Testing whether energies add for a cubic-plus-quartic potential on the line

A particle on the line has H = −d²/dx² + V with V = 4x⁴ + |x|³ (ħ²/2m = 1). E₀ is its lowest energy. The ground state has no node, so work among even states. By symmetry all formulas are written for x > 0. Let e₁ and e₂ be the corresponding energies with V replaced by V₁ = 4x⁴ and by V₂ = x³. Prove or refute the claim E₀ ≥ e₁ + e₂.

Bounds are rounded outwards (lower ones down, upper ones up). Percentages and bounds on e₁ + e₂ come from the rounded numbers as printed.

Adding the two Hamiltonians counts the kinetic energy twice, so the claim is not automatic. For real W(x), integrating ‖ψ′ + Wψ‖² by parts gives H = A†A + U, with A = d/dx + W and U = V + W′ − W² (W(0) = 0 leaves no boundary term). As A†A ≥ 0, H ≥ inf U, and a number lies under U if the difference can be written with no negative term.

For V₁. With W = bx² + ax, U = (4 − b²)x⁴ − 2abx³ − a²x² + 2bx + a, and inf U is largest near a = 1.50 and b = 0.707. For W = x²/2 + 3x/2,
  W′ = x + 3/2 and W² = x⁴/4 + 3x³/2 + 9x²/4
  U = 15x⁴/4 − 3x³/2 − 9x²/4 + x + 3/2
  U − 25/18 = 15x⁴/4 − 3x³/2 − 9x²/4 + x + 1/9 = (x − 2/3)²(15x²/4 + 7x/2 + 1/12) + (2/3)(x − 1/3)² ≥ 0
so e₁ ≥ 25/18 > 1.38.

For V₂. With W = ax, U = x³ − a²x² + a, and inf U is largest near a = 1.02. For W = x,
  W′ = 1 and W² = x²
  U = x³ − x² + 1
  U − 23/27 = x³ − x² + 4/27 = (x − 2/3)²(x + 1/3) ≥ 0
so e₂ ≥ 23/27 > 0.85.

For V. The state ψ = e^(−a²x²/2) has ⟨xⁿ⁺²⟩/⟨xⁿ⟩ = (n + 1)/(2a²) and ⟨x⟩ = 1/(√π·a), and kinetic energy a²/2. So ⟨H⟩ = a²/2 + 3/a⁴ + 1/(√π·a³), which has a minimum near a = 1.56, and a = 3/2 gives E₀ ≤ 9/8 + 16/27 + 8/(27√π) < 1.89.

So E₀ ≤ 1.89 < 2.23 ≤ e₁ + e₂, and the claim is false. Numerically (uncertified) e₁ ≈ 1.683, e₂ ≈ 1.023 and E₀ ≈ 1.841, so the sum is off by 47% of the zero-point energy.